Weighted clusters for a Kitaev-type model in a field on the honeycomb lattice, K = (1, 1), h = 0.4

Spins 1/2 with Pauli matrices σ = (X, Y, Z) sit on the infinite honeycomb lattice. Its 2D cell has four sites (A1 to A4), and A2(1,0) is A2 shifted by (1,0) cells. Each cell's six bonds form two symmetry classes:
class 1, K₁ = 1: x-bonds A1–A2(1,0), A3–A4(−1,0); y-bonds A1–A2, A3–A4 (making chains)
class 2, K₂ = 1: z-bonds A1–A4(0,−1), A2–A3 (making dimers)
H = Σ K σᵞᵢσᵞⱼ − h Σ (Xᵢ + Yᵢ + Zᵢ) counts each bond once, with h = 0.4. Here γ is the bond's own axis. Bound the ground-state energy per site, e.

Bounds are rounded outwards (lower ones down, upper ones up), and the levels in the term-by-term sum down. Unless stated otherwise, gaps and percentages come from the printed numbers.

Let k₁, k₂ be the means of ⟨σᵞσᵞ⟩ over each class and m that of ⟨X + Y + Z⟩ over the sites. Then e = k₁ + 0.5 k₂ − 0.4 m. A symmetry that permutes the bonds' axes permutes X, Y and Z with them, by a rotation that includes time reversal if the permutation is odd. One bond is diagonal in Bell states, with levels −1, −1, 1, 1. X + Y + Z is ±√3. Term by term, e ≥ −(3/2) × 1 − 0.6929 = −2.1929.

Any state bounds e from above. These repeat a unit along the given cell vectors, perhaps with commuting or disjoint gates on top, so that interval arithmetic can evaluate them on the infinite lattice.
optimized unit | repeated by | e ≤
four unentangled spins | (1,0) (0,1) | −0.62 + 10⁻⁶
four spins with 6 commuting gates exp(−iθSᶻSᶻ), one a bond, in local axes | (1,0) (0,1) | −0.7921
one 16-site cluster | (2,1) (2,−1) | −0.8246
one 16-site cluster joined by four 4-site gates | (2,1) (2,−1) | −0.8342

For Anderson's cluster bound, spread one cell's total couplings, 4 for k₁, 2 for k₂ and −1.6 for m, over the matching terms in a cluster, to make an operator W. Averaged over its symmetry copies, ⟨W⟩ = 4e in the ground state, so e ≥ λ/4 for its lowest eigenvalue λ. The weights can be tuned, and other terms added with weights that cancel over equivalent places, since neither changes that average. These are five of 32 clusters tried with tuned weights, each the best trade-off of bound and simplicity in its size range, except IV, picked as a weaker contrast:
I, a class-2 bond with three of its four neighbours: A1, A4(0,−1), A2, A2(1,0), A3(0,−1)
II, A1 with its three neighbours and three further sites: A1, A4(0,−1), A2, A2(1,0), A3, A3(1,0), A4
III, a class-2 bond with its four neighbours and two further sites: A1, A4(0,−1), A2, A2(1,0), A3(0,−1), A3(1,−1), A1(−1,0), A4(−1,−1)
IV, a hexagon with two of its six neighbours: A1, A2, A3, A4, A3(1,0), A2(1,0), A1(0,1), A4(0,−1)
V, a class-2 bond with its four neighbours and four further sites: A1, A4(0,−1), A2, A2(1,0), A3(0,−1), A3(1,−1), A1(1,0), A1(−1,0), A4(1,−1), A4(−1,−1)

The table has certified lower bounds on e, with the number of free weights in brackets. The gap is from a row's best bound to the best trial state's energy, relative to that energy's magnitude, 0.8342.
cluster | sites | bonds by class | equal weights | tuned weights | added one- and two-site terms | added three-site terms | gap | seconds
I | 5 | 3+1 | −1.1861 | −1.1390 (6) | −0.9462 (72) | −0.9416 (204) | 13% | 1
II | 7 | 4+3 | −1.1050 | −1.0659 (6) | −0.9445 (67) | not run | 13% | 2
III | 8 | 6+2 | −1.0911 | −1.0485 (6) | −0.9345 (89) | not run | 12% | 4
IV | 8 | 4+4 | −1.1156 | −1.0570 (3) | −0.9417 (29) | −0.9364 (83) | 12% | 4
V | 10 | 8+3 | −1.0502 | −1.0225 (4) | −0.9297 (52) | not run | 11% | 9
On V, tuned weights close 13% of the gap from −1.0502 and added one- and two-site terms 43%.

Number the sites of V from 1 to 10. Each row's terms share its weight evenly.
for | terms | equal weight | mean in a ground state of that W | tuned weight
k₁ | 1–3, 1–4, 2–5, 2–6 | 2 | −0.471 | 2.527
k₁ | 3–8, 4–7, 5–10, 6–9 | 2 | −0.511 | 1.473
k₂ | 1–2 | 2/3 | −0.614 | 1.201
k₂ | 7–9, 8–10 | 4/3 | −0.671 | 0.799
m | 1, 2 | −0.32 | 0.078 | −0.483
m | 3, 4, 5, 6 | −0.64 | 0.921 | −0.584
m | 7, 8, 9, 10 | −0.64 | 0.499 | −0.533
Equal weights let m be 0.078 on site 1 but 0.921 on the equivalent site 3. Tuning gives these two terms the weights −0.24 and −0.15, and both means become 0.649 in a mixture of the tuned W's lowest states. With these rounded weights, interval Cholesky factorization proves W ≥ −4.0898, so e ≥ −1.0225.

That optimum still tells apart operators that the lattice makes equivalent. Added terms equalize the sets (a), (b) and (c) in turn, each the best of up to four tried, using nine of the 48 further free weights.
set | added terms | mean just before its turn | weight
(a) | X₁, X₂, Y₁, Y₂ | 0.291 | 1.141
(a) | X₃, X₅, Y₄, Y₆ | 0.266 | −0.119
(a) | X₄, X₆, Y₃, Y₅ | −0.162 | −1.046
(a) | X₇, X₉, Y₈, Y₁₀ | 0.558 | 0.087
(a) | X₈, X₁₀, Y₇, Y₉ | −0.006 | −0.063
(b) | X₁Y₃, X₂Y₅, Y₁X₄, Y₂X₆ | 0.172 | 0.117
(b) | X₁Y₄, X₂Y₆, Y₁X₃, Y₂X₅ | 0.042 | −0.122
(b) | X₃Y₈, X₅Y₁₀, Y₄X₇, Y₆X₉ | 0.047 | −0.006
(b) | X₄Y₇, X₆Y₉, Y₃X₈, Y₅X₁₀ | 0.090 | 0.011
(c) | X₁X₂, Y₁Y₂ | 0.527 | 0.013
(c) | X₇X₉, Y₈Y₁₀ | 0.558 | −0.034
(c) | X₈X₁₀, Y₇Y₉ | 0.865 | 0.021
The seven earlier weights are now 3.577, 0.423, 1.893, 0.107, −1.455, −0.05, −0.095. With this rounding, W ≥ −3.7318, so e ≥ −0.9330, a gain of 0.0895. With unrounded weights, the three steps bring 97%, 2% and 1% of the gain. The table's −0.9297 comes from a separate certificate, with all 52 free weights tuned to seven decimals.

The best lower bound is the table's entry for V with added one- and two-site terms, whose certificate isn't printed. So −0.9297 ≤ e ≤ −0.8342, which is 0.2142 to 0.3097 below the unentangled state's −0.62. Diagonalizing 16 sites with periods (2,1) (2,−1) gives an uncertified −0.8605.
uncertified mean | optimum of cluster V | best trial state | difference × coefficient in e
k₁ | −0.5155 | −0.4418 | 0.0737
k₂ | −0.5462 | −0.4431 | 0.0516
m | 0.3527 | 0.4272 | −0.0298
The last column adds up to 0.0955, which is cluster V's gap.

Retuning cluster III, without added terms, at other values of h gives these bounds, beside its uncertified means:
h | e ≥ | k₁ | k₂ | m
0 | −0.8661 | −0.58 | −0.58 | 0.003
0.2 | −0.9328 | −0.55 | −0.59 | 0.46
0.6 | −1.2140 | −0.41 | −0.50 | 0.93
0.8 | −1.4172 | −0.32 | −0.43 | 1.10
1.2 | −1.9186 | −0.13 | −0.25 | 1.38
Used as a trial state at another h, the original ground state has energy e + (−m)(h − 0.4), which can't be below that row's bound. Since e ≤ −0.8342, h = 1.2 gives m ≤ (−1.9186 + 0.8342)/(−0.8) ≤ 1.356 and h = 0 gives m ≥ (−0.8661 + 0.8342)/0.4 ≥ −0.080.